Dicke model of 2 + 1 qubits

Qubits with Pauli matrices X, Y, Z form groups of N = 2 and 1, and Σₛ sums over group s. They couple to an untruncated mode through q = a + a† and yₛ = ΣₛXᵢ/√Nₛ. In units of a's quantum,
H = a†a + 0.25Σ₁Zᵢ + 2Σ₂Zᵢ + 0.5qy₁ + 0.2qy₂.
Enclose the ground energy E over all spin sectors, and ⟨q²⟩.

Bounds are rounded outwards (lower ones down, upper ones up), and product states' energies are rounded up. Gaps come from the printed numbers.

With |A|² = A†A, a†a = |a − a†|²/4 + q²/4 − 1/2, so the commuting coordinates x = (q, y₁, y₂) have the potential xᵀKx/4, with K = [1, 1, 0.4; 1, 0, 0; 0.4, 0, 0]. The qubits' splittings are Δ = 0.5, 4. If each group were an oscillator (Holstein–Primakoff), the squared frequencies would be the eigenvalues of diag(1, 0.5, 4)(K + diag(0, 0.5, 4)), so z³ − 17.25z² + 19.11z + 4.16 = 0 and z ≈ −0.186, 1.39, 16.0. A negative root means that ⟨X⟩ = 0 is unstable at large N, so there is no estimate. A product state with ⟨X⟩ = 0.877, 0.128, and each mode in its best Gaussian state, gives E ≤ −2.640. Ritz's method on 186 permutation-symmetric states about ⟨X⟩ = 0 gives E ≤ −2.752, a gain of C ≈ 0.112.

From below, subtract |A|²/4 for one operator A on each mode and each qubit, as if the ground state were a Gaussian in x.
For a: A = (a − a†) + 0.915q + 0.851y₁ + 0.083y₂. Its commutator leaves (0.915 − 1)/2 = −0.0425.
For a qubit of group 1: A = −icY + 1.052(X − y₁/√2) + (0.367q + 0.616y₁ − 0.007y₂)/√2. Its own X has the weight 1.052 + (0.616 − 1.052)/2 = 0.834, so c = 0.5/0.834 ≈ 0.59952 makes the commutator supply 0.25Z. In the sum over the group, Σ(X − y/√N)² = N − y² and its cross terms cancel, so the group costs 2(c² + 1.052²)/4 ≤ 0.734.
For the single qubit: A = −icY + 0.163q − 0.033y₁ + 2.011y₂, with c = 4/2.011. Adding 2.013²(y₂² − 1)/4 = 0 makes its cost (c² + 2.013²)/4 ≤ 2.003.
Let W's rows be the linear forms in x that end each A. What is left of K is
K + diag(0, 1.052², 2.013²) − WᵀW = [0.001517, 0.000642, −0.001169; 0.000642, 0.001958, 0.000042; −0.001169, 0.000042, 0.00111].
That is positive semidefinite, with the nonzero pivots 0.0015, 0.0017, 3.8e-5, so E ≥ −0.0425 − 0.734 − 2.003 = −2.7795.

With more digits, and with parts of W left out:
restriction | lower bound | gap/C | time
no x in the mode's A (adiabatic) | −3.141 | 3.5 | 40 ms
W diagonal | −3.512 | 6.8 | 10 ms
no q in the qubits' A | −2.863 | 0.99 | 10 ms
no y in the mode's A | −3.025 | 2.4 | 20 ms
no restriction | −2.777 | 0.22 | 10 ms

Re-optimized squares give H + 0.05q² ≥ −2.67 and H − 0.05q² ≥ −2.93. Subtracting E ≤ −2.752 and dividing shows 1.64 ≤ ⟨q²⟩ ≤ 3.56 in the ground state, where a's vacuum has 1.

With one thing changed, and C taken afresh in each row:
change | product state's ⟨X⟩ | its energy | oscillator estimate | E | gap/C
mode–qubit couplings × 0.25 | 0, 0 | −2.500000 | −2.511367 | [−2.511188, −2.511159] | 0.0026
× 0.5 | 0, 0 | −2.50000 | −2.55308 | [−2.54843, −2.54775] | 0.014
× 0.75 | 0.495, 0.04 | −2.5049 | unstable | [−2.6263, −2.6207] | 0.048
× 1.5 | 0.979, 0.322 | −3.283 | unstable | [−3.387, −3.324] | 1.5
× 2 | 0.994, 0.545 | −4.368 | unstable | [−4.451, −4.392] | 2.5
each N × 4 | 0.877, 0.128 | −10.563 | unstable | [−10.687, −10.613] | 1.5
each N × 20 | 0.877, 0.128 | −52.815 | unstable | [−52.931, −52.855] | 1.9